A lower bound worked in full for PO₂⁻, (4e, 3o)

The model geometry is C2v, with these bond lengths in Å: each P–O 1.52. Angle: O1–P–O2 118°. H is the Coulomb Hamiltonian of 4 electrons in the 3 natural orbitals of a ¹A₁ CASSCF/def2-SVP solution, with 14 inner orbitals (8 a₁, 1 b₁, 5 b₂) kept full.

Orbitals (C2v labels; main atomic weights):
1 (b₁): π(P–O); O 2p 62%, P 3p 37%
2 (a₂): nonbonding π; O 2p 97%
3 (b₁): π*(P–O); P 3p 60%, O 2p 36%

With E_pq = Σ_σ a†_pσ a_qσ, and leaving out the constant energy of the nuclei and inner orbitals, H = Σ h_pq E_pq + ½ Σ (pq|rs)(E_pq E_rs − δ_qr E_ps). The integrals below, rounded to whole millihartrees (mEh), define this finite model, whose lower bounds say nothing about the continuum. Those not related to them by permutation symmetry are zero.
h₁₁ = −1316, h₂₂ = −1292, h₃₃ = −927, h₁₃ = −115
(11|11) = 390, (22|22) = 462, (33|33) = 414, (11|22) = 408, (11|33) = 394, (22|33) = 409
(12|12) = 180, (13|13) = 92, (23|23) = 126
(11|13) = 40, (12|23) = 139, (13|22) = 97, (13|33) = 38

Enclose its lowest singlet energy E by a trial state and a certificate short enough to check.

Energy bounds are rounded outwards (lower ones down, upper ones up), and floors on eigenvalues are rounded down. Gaps come from the printed energies.

The determinant Φ with occupations |220⟩ has E₀ = 2h₁₁ + 2h₂₂ + (11|11) + (22|22) + 4(11|22) − 2(12|12) = −3092. These orthogonal functions have its spin:
E₃₂²Φ/2, with coupling to Φ (23|23) = 126, lies −2h₂₂ + 2h₃₃ − (22|22) + (33|33) − 4(11|22) + 4(11|33) + 2(12|12) − 2(13|13) = 802 above it
E₃₁²Φ/2, with coupling to Φ (13|13) = 92, lies −2h₁₁ + 2h₃₃ − (11|11) + (33|33) − 4(11|22) + 4(22|33) + 2(12|12) − 2(23|23) = 914 above it
On Φ and these, H − E₀ has the lower triangle [0; 126, 802; 92, 180, 914]. The coefficients 1, −0.14, −0.07 give E ≤ −3092 − 24.4342/1.0245 ≤ −3115.84. Full CI, which is numerically exact, gives E ≤ −3115.860, so the correlation energy E₀ − E is 23.860 mEh.

On 4 electrons, H is a sum over pairs of K = (h + h′)/3 + v, where h and h′ act on the pair's two electrons and v is their repulsion. A singlet has on average 3 singlet and 3 triplet pairs. Each costs at least K's lowest eigenvalue for its spin (the D condition). The normalized pair 11 has 2×(−1316)/3 + 390 = −487.3, and 12 has (−1316 − 1292)/3 + 408 ± 180. Here are K's blocks, as rounded lower triangles, each with a floor on its eigenvalues that was proved by exact elimination.
Singlet 11, 13, 22, 33: [−487.3; 2.4, −261.7; 180.0, 196.6, −399.3; 92.0, −0.5, 126.0, −204.0] ≥ −671.1
Singlet 12, 23: [−281.3; 197.7, −204.7] ≥ −444.4
Triplet 12, 23: [−641.3; 80.3, −456.7] ≥ −671.4
Triplet 13: at least −445.7
So E ≥ −3×671.1 − 3×671.4 = −4027.5, a gap of 3821% of the correlation energy.

Holes give the Q condition. The full shell has the Fock elements F₁₁ = −1316 + 390 + 2×408 − 180 + 2×394 − 92 = 406, F₂₂ = −1292 + 462 + 2×408 − 180 + 2×409 − 126 = 498, F₃₃ = −927 + 414 + 2×394 − 92 + 2×409 − 126 = 875 and F₁₃ = 18, and the energy tr(h + F) = −1756. Its 2 holes have −F for h and the same repulsion, and form one singlet pair.
Singlet 11, 13, 22, 33: [−422.00; 31.11, −795.00; 180.00, 196.58, −534.00; 92.00, 28.28, 126.00, −1336.00] ≥ −1359.87
Singlet 12, 23: [−316.00; 218.00, −838.00] ≥ −917.07
So E ≥ −1756 − 1359.87 = −3115.87, which is exact but for rounding, since any state of one pair is allowed.